# What squares of pair operators can't prove: one Si–H σ bond and one Si–Si σ bond of trisilane

Trisilane (H₈Si₃, SMILES [SiH3][SiH2][SiH3], with its heavy atoms numbered from the left). Bond lengths in Å: Si2–Si3 2.31; Si2–H8 1.47. We keep 4 electrons in 4 localized RHF/6-31G orbitals, and freeze the other 46. Filled in the mean field: 1 = σ(Si2–H8), 2 = σ(Si2–Si3). Empty: 3 = σ*(Si2–Si3), 4 = σ*(Si2–H8).

H = Σ h_pq E_pq + ½ Σ (pq|rs) (E_pq E_rs − δ_qr E_ps), where E_pq = a†_p↑ a_q↑ + a†_p↓ a_q↓. It is defined by these rounded integrals, in millihartree, with h_pq = h_qp and (pq|rs) = (qp|rs) = (rs|pq). Any others are zero.
h11 = −1635, h22 = −1531, h33 = −947, h44 = −1002, h12 = −94, h13 = −36, h14 = 13, h23 = −110, h24 = −58, h34 = −51
(11|11) = 556, (11|22) = 269, (11|33) = 264, (11|44) = 496, (22|22) = 467, (22|33) = 378, (22|44) = 289, (33|33) = 344, (33|44) = 276, (44|44) = 483
(12|12) = 10, (13|13) = 14, (14|14) = 126, (23|23) = 78, (24|24) = 17, (34|34) = 16
(11|12) = 14, (11|13) = −3, (11|14) = −90, (11|23) = 59, (11|24) = 31, (11|34) = 17, (22|12) = 10, (22|13) = 24, (22|14) = 44, (22|23) = 1, (22|24) = 3, (22|34) = 12, (33|12) = 6, (33|13) = 14, (33|14) = 38, (33|24) = 2, (33|34) = 6, (44|12) = 9, (44|13) = −3, (44|14) = −78, (44|23) = 62, (44|24) = 20, (44|34) = 10
(12|13) = 9, (12|14) = 7, (12|23) = 8, (12|24) = 11, (12|34) = 10, (13|14) = 8, (13|23) = −2, (13|24) = 9, (13|34) = 12, (14|23) = 14, (14|24) = −6, (14|34) = −6, (23|24) = 5, (23|34) = −2, (24|34) = 14

Proved bounds are rounded outwards, and gaps and percentages come from the printed numbers. Means, estimates and other approximate numbers below are rounded one at a time, so a list of them can miss its exact total in the last digit, and one that shows as zero may just be small.

A lower bound L on the lowest energy E of 4 electrons is proved by writing H − L as a sum of squares |A|² = A†A, plus terms that vanish for 4 electrons. Suppose that each A is a linear combination of annihilators and products of two annihilators, or is the adjoint of one. These are the D and Q conditions on the two-electron density matrix. How high can L be? It can't exceed the mean of H under any linear rule for taking means that gives 1 the mean 1, those vanishing terms the mean 0, and each such square a nonnegative mean, even if no state has those means. The aim is to build such a rule by hand, with as low an energy as possible, and then to find a square of another type that rules it out.

## How pairs couple

The mean-field determinant Φ = |2200⟩ has the energy −2·1635 − 2·1531 + 556 + 467 + 4·269 − 2·10 = −4253. Let P_pp = a_p↓ a_p↑ and P_pq = a_q↓ a_p↑ + a_p↓ a_q↑ remove singlet pairs, and let R_pq = (√2 a_q↑ a_p↑, a_q↓ a_p↑ + a_q↑ a_p↓, √2 a_q↓ a_p↓) remove a triplet pair. Write P12 for P_pq with p = 1 and q = 2, and so on. Each of these operators with p ≠ q is √2 times a normalized one.

H moves a normalized pair from the filled orbitals i, j to the empty orbitals a, b with the amplitude (ia|jb) + (ib|ja) for a singlet and (ia|jb) − (ib|ja) for a triplet, except that each doubly occupied orbital brings a factor 1/√2. Where that factor occurs once, we use 0.7, which keeps the numbers rational and just shrinks that excitation by 1%.

| singlet from | to 33 | to 34 | to 44 |
| --- | --- | --- | --- |
| 11 | 14 | 11.2 | 126 |
| 12 | −2.8 | 23 | −8.4 |
| 22 | 78 | 7 | 17 |

| triplet from | to 34 |
| --- | --- |
| 12 | −5 |

## A density matrix that no state has

In a real state, each excitation with the amplitude t has to be paid for with a probability t² of being excited. But pair operators can't tell whether several excitations share the same probability. Choose some filled orbitals and as many empty ones, and let Ω be Φ with all the electrons of the first moved into the second. Match the pairs in the first set one-to-one with those in the second, singlets with singlets and triplets with triplets, and let χ be the sum of those pair excitations of Φ, each with the sign that lowers the energy. Then take means with
ρ = (|Φ⟩⟨Φ| + t |χ⟩⟨Φ| + t |Φ⟩⟨χ| + t² |Ω⟩⟨Ω|)/(1 + t²).
With two or more orbitals in each set, this isn't a positive operator. But if A removes two electrons, with the vectors of coefficients x on the chosen filled pairs and y on the chosen empty ones, then |AΦ| ≥ |x|, |AΩ| ≥ |y| and |⟨Aχ|AΦ⟩| ≤ |x||y|. So the mean of |A|² is at least (|x| − t|y|)²/(1 + t²) ≥ 0. The same holds if A adds two, with x and y exchanged, and operators that add or remove one electron don't see χ at all. With v = −⟨χ|H|Φ⟩, which is the sum of the sizes of the matched amplitudes with each triplet counted three times, and Δ for the energy of Ω above Φ, the mean of H lies (2tv − t²Δ)/(1 + t²) below that in Φ. The best t makes this √(Δ²/4 + v²) − Δ/2. Of the choices that empty just one orbital, the table has only the main ones.

| emptied | filled | v for the best matching | Δ | lowering |
| --- | --- | --- | --- | --- |
| 1 | 4 | 126 | 1259 | 12.5 |
| 2 | 3 | 78 | 1017 | 5.9 |
| 12 | 34 | 126 + 23 + 78 + 3·5 = 242 | 2254 | 25.7 |

The best choice has Ω = |0022⟩ and
χ = (−P44†P11 − 0.5 P34†P12 − P33†P22 + 0.5 R34†·R12) Φ.
The best t is the unrounded lowering divided by v, so take t = 0.11. The mean of H is then −4253 − 25.9666/1.0121 ≤ −4278.6, and no proof from these squares can give a higher L.

For comparison, diagonalizing gives E ≈ −4272.7, and solving the semidefinite program shows that the best such proof gives L ≈ −4288.6 (both computed, not proved). So the true correlation energy is about 19.7, these squares allow 35.6, and ρ accounts for 37% of the difference.

## Looking for a square that it makes negative

The flaw in ρ is that one rare event, Ω, supports many excitations at once. An operator that undoes one electron's excitation can see that, because it meets every pair excitation that this electron is part of. So try squares of A + Σ c B, where A is E_ia, or the spin vector S_ia = ½ a_i† σ a_a with σ the Pauli matrices, and each B is an excitation E_bj or S_bj. Here i and j are among the orbitals that Ω empties, and a and b among those that it fills. Leaving out the factor 1/(1 + t²), the mean of |E_ia|² is 2t², from Ω, that of |E_bj|² is 2, from Φ, and that of E_ia†E_bj is t m, where m = ⟨χ|E_ai E_bj|Φ⟩. Different B have no cross terms. The best coefficients are therefore c = −t m/2, and leave (2 − Σ m²/2) t². For spin vectors, with m = ⟨χ|S_ai·S_bj|Φ⟩, each 2 becomes 1.5.

| A | m | lowest mean, divided by t² |
| --- | --- | --- |
| E14 | −2 with E41, −4 with E32 | −8.00 |
| E23 | −4 with E41, −2 with E32 | −8.00 |

The lowest mean is exactly zero for the other choices of A, which are E13, E24, S13, S14, S23 and S24.

So ρ fails the G condition. Take the square |E14 + 0.11 E41 + 0.22 E32|². Its values in Φ, between Φ and χ, and in Ω are 0.121, −1.1 and 2, so its mean is
(0.121 − 2.2 t + 2 t²)/(1 + t²) ≈ −0.096.
A square can't have a negative mean in any state, so no state, pure or mixed, has the one- and two-electron density matrices of ρ.

## What such squares add to the proof

A square can raise L only if it is negative under every rule that reaches L, and it stays useful in a tight proof only if it is nearly zero in the true ground state. These can pull apart, so beside each of the most negative ones, up to five in all, try the same operators with the coefficients that make it smallest in the ground state. The last column is the rise in the best L when that one square is allowed too (computed, not proved).

| operator to square | mean with ρ | mean in the ground state | rise in L |
| --- | --- | --- | --- |
| E14 + 0.11 E41 + 0.22 E32 | −0.096 | 0.087 | 0.0 |
| E14 + 0.1 E41 + 0.01 E32 | −0.008 | 0.000 | 6.8 |
| E23 + 0.22 E41 + 0.11 E32 | −0.096 | 0.088 | 0.0 |
| E23 + 0.01 E41 + 0.08 E32 | −0.007 | 0.000 | 3.9 |

## Result

It is proved that squares of pair operators alone can't give a bound above −4278.6 for this Hamiltonian, which is about 5.9 millihartree below the computed E. With all the squares in the last table they would give about −4279.7, and with every square of a one-electron operator (the full G condition) about −4273.3.

# The same method for one Si–H σ bond and one Si–Si σ bond of trisilane with its Si2–H7 and Si2–H8 bonds stretched to 2.55 Å

Trisilane (H₈Si₃, SMILES [SiH3][SiH2][SiH3], with its heavy atoms numbered from the left), with its Si2–H7 and Si2–H8 bonds stretched from 1.47 to 2.55 Å. Bond lengths in Å: Si2–Si3 2.31. We keep 4 electrons in 4 localized RHF/6-31G orbitals, and freeze the other 46. Filled in the mean field: 1 = σ(Si2–H8), 2 = σ(Si2–Si3). Empty: 3 = σ*(Si2–Si3), 4 = σ*(Si2–H8).

H = Σ h_pq E_pq + ½ Σ (pq|rs) (E_pq E_rs − δ_qr E_ps), where E_pq = a†_p↑ a_q↑ + a†_p↓ a_q↓. It is defined by these rounded integrals, in millihartree, with h_pq = h_qp and (pq|rs) = (qp|rs) = (rs|pq). Any others are zero.
h11 = −1196, h22 = −1498, h33 = −876, h44 = −1054, h12 = −43, h13 = −21, h14 = −52, h23 = −89, h24 = −33, h34 = −49
(11|11) = 393, (11|22) = 227, (11|33) = 210, (11|44) = 376, (22|22) = 467, (22|33) = 378, (22|44) = 266, (33|33) = 344, (33|44) = 240, (44|44) = 392
(12|12) = 12, (13|13) = 10, (14|14) = 128, (23|23) = 76, (24|24) = 20, (34|34) = 14
(11|12) = 19, (11|13) = −13, (11|14) = −68, (11|23) = 37, (11|24) = 22, (11|34) = 16, (22|12) = −8, (22|13) = 23, (22|14) = 67, (22|23) = 19, (22|24) = −7, (22|34) = −1, (33|12) = −6, (33|13) = 18, (33|14) = 54, (33|23) = −2, (33|24) = −3, (33|34) = −2, (44|12) = 15, (44|13) = −11, (44|14) = −42, (44|23) = 51, (44|24) = 15, (44|34) = 10
(12|13) = 3, (12|14) = 4, (12|23) = 12, (12|24) = 14, (12|34) = 9, (13|14) = 13, (13|23) = −6, (13|24) = 6, (13|34) = 7, (14|23) = 21, (14|34) = −11, (23|24) = 4, (23|34) = −1, (24|34) = 14

A lower bound L on the lowest energy E of 4 electrons is proved by writing H − L as a sum of squares |A|² = A†A, plus terms that vanish for 4 electrons. Suppose that each A is a linear combination of annihilators and products of two annihilators, or is the adjoint of one.

## How pairs couple

The mean-field determinant Φ = |2200⟩ has the energy −2·1196 − 2·1498 + 393 + 467 + 4·227 − 2·12 = −3644.

| singlet from | to 33 | to 34 | to 44 |
| --- | --- | --- | --- |
| 11 | 10 | 18.2 | 128 |
| 12 | −8.4 | 27 | 0 |
| 22 | 76 | 5.6 | 20 |

| triplet from | to 34 |
| --- | --- |
| 12 | −15 |

## A density matrix that no state has

Of the choices that empty just one orbital, the table has only the main ones.

| emptied | filled | v for the best matching | Δ | lowering |
| --- | --- | --- | --- | --- |
| 1 | 4 | 128 | 423 | 35.7 |
| 12 | 34 | 128 + 27 + 76 + 3·15 = 276 | 1452 | 50.7 |

The best choice has Ω = |0022⟩ and
χ = (−P44†P11 − 0.5 P34†P12 − P33†P22 + 0.5 R34†·R12) Φ.
The best t is the unrounded lowering divided by v, so take t = 0.18. The mean of H is then −3644 − 52.3152/1.0324 ≤ −3694.6, and no proof from these squares can give a higher L.

For comparison, diagonalizing gives E ≈ −3688.8, and solving the semidefinite program shows that the best such proof gives L ≈ −3703.8 (both computed, not proved). So the true correlation energy is about 44.8, these squares allow 59.8, and ρ accounts for 39% of the difference.

## Looking for a square that it makes negative

| A | m | lowest mean, divided by t² |
| --- | --- | --- |
| E14 | −2 with E41, −4 with E32 | −8.00 |
| E23 | −4 with E41, −2 with E32 | −8.00 |

The lowest mean is exactly zero for the other choices of A, which are E13, E24, S13, S14, S23 and S24.

So ρ fails the G condition. Take the square |E14 + 0.18 E41 + 0.36 E32|². Its values in Φ, between Φ and χ, and in Ω are 0.324, −1.8 and 2, so its mean is
(0.324 − 3.6 t + 2 t²)/(1 + t²) ≈ −0.25.
A square can't have a negative mean in any state, so no state, pure or mixed, has the one- and two-electron density matrices of ρ.

## What such squares add to the proof

The last column is the rise in the best L when that one square is allowed too (computed, not proved).

| operator to square | mean with ρ | mean in the ground state | rise in L |
| --- | --- | --- | --- |
| E14 + 0.18 E41 + 0.36 E32 | −0.251 | 0.251 | 0.3 |
| E14 + 0.29 E41 + 0.02 E32 | −0.004 | 0.005 | 1.1 |
| E23 + 0.36 E41 + 0.18 E32 | −0.251 | 0.231 | 0.8 |
| E23 + 0.03 E41 + 0.07 E32 | −0.017 | 0.001 | 3.0 |

## Result

It is proved that squares of pair operators alone can't give a bound above −3694.6 for this Hamiltonian, which is about 5.8 millihartree below the computed E. With all the squares in the last table they would give about −3699.6, and with every square of a one-electron operator (the full G condition) about −3689.6.

# The same method for one N–N π bond and two lone pairs of cis-diazene

cis-diazene (H₂N₂, SMILES [H]/N=N\[H], with its heavy atoms numbered from the left). Bond lengths in Å: N2–N3 1.20. We keep 6 electrons in 6 localized RHF/cc-pVDZ orbitals, and freeze the other 10. Filled in the mean field: 1 = sp(N2), 2 = sp(N3), 3 = π(N2–N3). Empty: 4 = π*(N2–N3), 5 = outer sp(N2) + sp(N3), 6 = outer σ(N2–N3). Outer orbitals lie beyond the valence shells. Only the repulsion integrals that round to at least 10 millihartree in size are kept, and the mean field of the others is included in h.

H = Σ h_pq E_pq + ½ Σ (pq|rs) (E_pq E_rs − δ_qr E_ps), where E_pq = a†_p↑ a_q↑ + a†_p↓ a_q↓. It is defined by these rounded integrals, in millihartree, with h_pq = h_qp and (pq|rs) = (qp|rs) = (rs|pq). Any others are zero.
h11 = −2908, h22 = −2908, h33 = −2887, h44 = −2658, h55 = −1499, h66 = −1400, h12 = −60, h15 = 262, h16 = 300, h25 = 262, h26 = −300
(11|11) = 778, (11|22) = 315, (11|33) = 473, (11|44) = 510, (11|55) = 477, (11|66) = 462, (22|22) = 778, (22|33) = 473, (22|44) = 510, (22|55) = 477, (22|66) = 462, (33|33) = 537, (33|44) = 548, (33|55) = 422, (33|66) = 402, (44|44) = 589, (44|55) = 450, (44|66) = 433, (55|55) = 439, (55|66) = 424, (66|66) = 425
(13|13) = 32, (14|14) = 48, (15|15) = 77, (16|16) = 71, (23|23) = 32, (24|24) = 48, (25|25) = 77, (26|26) = 71, (34|34) = 171, (35|35) = 11, (45|45) = 16, (46|46) = 15, (56|56) = 151
(11|15) = −145, (11|16) = −124, (11|26) = 25, (11|34) = 153, (11|56) = 176, (22|16) = −25, (22|25) = −145, (22|26) = 124, (22|34) = −153, (22|56) = −176, (33|15) = −59, (33|16) = −64, (33|25) = −59, (33|26) = 64, (44|15) = −76, (44|16) = −79, (44|25) = −76, (44|26) = 79, (55|15) = −58, (55|16) = −58, (55|25) = −58, (55|26) = 58, (66|15) = −52, (66|16) = −47, (66|25) = −52, (66|26) = 47
(13|14) = 37, (13|45) = −10, (14|24) = −10, (14|45) = −11, (14|46) = −11, (15|16) = 70, (15|34) = −48, (15|56) = −47, (16|34) = −41, (16|56) = −33, (23|24) = −37, (23|45) = 10, (24|45) = −11, (24|46) = 11, (25|26) = −70, (25|34) = 48, (25|56) = 47, (26|34) = −41, (26|56) = −33, (34|56) = 119, (35|46) = 12, (36|45) = 11

A lower bound L on the lowest energy E of 6 electrons is proved by writing H − L as a sum of squares |A|² = A†A, plus terms that vanish for 6 electrons. Suppose that each A is a linear combination of annihilators and products of two annihilators, or is the adjoint of one.

## How pairs couple

The mean-field determinant Φ = |222000⟩ has the energy −2·2908 − 2·2908 − 2·2887 + 778 + 778 + 537 + 4·315 + 4·473 + 4·473 − 2·32 − 2·32 = −10397.

| singlet from | to 44 | to 45 | to 46 | to 55 | to 56 | to 66 |
| --- | --- | --- | --- | --- | --- | --- |
| 11 | 48 | 0 | 0 | 77 | 98 | 71 |
| 12 | −14 | 0 | 0 | 0 | 0 | 0 |
| 13 | 0 | −48 | −41 | 0 | 0 | 0 |
| 22 | 48 | 0 | 0 | 77 | −98 | 71 |
| 23 | 0 | 48 | −41 | 0 | 0 | 0 |
| 33 | 171 | 0 | 0 | 11 | 0 | 0 |

| triplet from | to 45 | to 46 | to 56 |
| --- | --- | --- | --- |
| 12 | 0 | 0 | 0 |
| 13 | 48 | 41 | 0 |
| 23 | −48 | 41 | 0 |

## A density matrix that no state has

Of the choices that empty just one orbital, the table has only the main ones.

| emptied | filled | v for the best matching | Δ | lowering |
| --- | --- | --- | --- | --- |
| 3 | 4 | 171 | 742 | 37.5 |
| 12 | 45 | 77 + 48 = 125 | 3158 | 4.9 |
| 12 | 46 | 71 + 48 = 119 | 3218 | 4.4 |
| 12 | 56 | 98 + 77 = 175 | 4894 | 6.2 |
| 13 | 45 | 77 + 48 + 171 + 3·48 = 440 | 3539 | 53.9 |
| 13 | 46 | 71 + 41 + 171 + 3·41 = 406 | 3609 | 45.1 |
| 13 | 56 | 98 + 11 = 109 | 5279 | 2.2 |
| 23 | 45 | 77 + 48 + 171 + 3·48 = 440 | 3539 | 53.9 |
| 23 | 46 | 71 + 41 + 171 + 3·41 = 406 | 3609 | 45.1 |
| 23 | 56 | 98 + 11 = 109 | 5279 | 2.2 |
| 123 | 456 | 98 + 48 + 77 + 41 + 171 + 3·48 + 3·41 = 702 | 5600 | 86.7 |

The best choice has Ω = |000222⟩ and
χ = (−0.7 P56†P11 + 0.5 P45†P13 − P55†P22 + 0.5 P46†P23 − P44†P33 − 0.5 R45†·R13 − 0.5 R46†·R23) Φ.
The best t is the unrounded lowering divided by v, so take t = 0.12. The mean of H is then −10397 − 87.84/1.0144 ≤ −10483.5, and no proof from these squares can give a higher L.

For comparison, diagonalizing gives E ≈ −10465.0, and solving the semidefinite program shows that the best such proof gives L ≈ −10575.6 (both computed, not proved). So the true correlation energy is about 68.0, these squares allow 178.6, and ρ accounts for 17% of the difference.

## Looking for a square that it makes negative

| A | m | lowest mean, divided by t² |
| --- | --- | --- |
| E15 | −1.4 with E61, 4 with E43 | −6.98 |
| E16 | −1.4 with E51 | 1.02 |
| E26 | 4 with E43 | −6.00 |
| E34 | 4 with E51, 4 with E62, −2 with E43 | −16.00 |
| S15 | 1.05 with S61 | 0.77 |
| S16 | 1.05 with S51 | 0.77 |
| S26 | none | 1.50 |

The lowest mean is exactly zero for the other choices of A, which are E14, E24, E25, E35, E36, S14, S24, S25, S34, S35 and S36.

So ρ fails the G condition. Take the square |E34 − 0.24 E51 − 0.24 E62 + 0.12 E43|². Its values in Φ, between Φ and χ, and in Ω are 0.2592, −2.16 and 2, so its mean is
(0.2592 − 4.32 t + 2 t²)/(1 + t²) ≈ −0.23.
A square can't have a negative mean in any state, so no state, pure or mixed, has the one- and two-electron density matrices of ρ.

## What such squares add to the proof

The last column is the rise in the best L when that one square is allowed too (computed, not proved).

| operator to square | mean with ρ | mean in the ground state | rise in L |
| --- | --- | --- | --- |
| E15 + 0.08 E61 − 0.24 E43 | −0.099 | 0.083 | 1.3 |
| E15 + 0.03 E61 − 0.04 E43 | −0.014 | 0.002 | 0.0 |
| E26 − 0.24 E43 | −0.085 | 0.086 | 0.3 |
| E26 − 0.03 E43 | 0.002 | 0.003 | 0.0 |
| E34 − 0.24 E51 − 0.24 E62 + 0.12 E43 | −0.227 | 0.185 | 4.2 |
| E34 − 0.04 E51 − 0.03 E62 + 0.2 E43 | −0.049 | 0.006 | 3.5 |

## Result

It is proved that squares of pair operators alone can't give a bound above −10483.5 for this Hamiltonian, which is about 19 millihartree below the computed E. With all the squares in the last table they would give about −10569.9, and with every square of a one-electron operator (the full G condition) about −10468.0.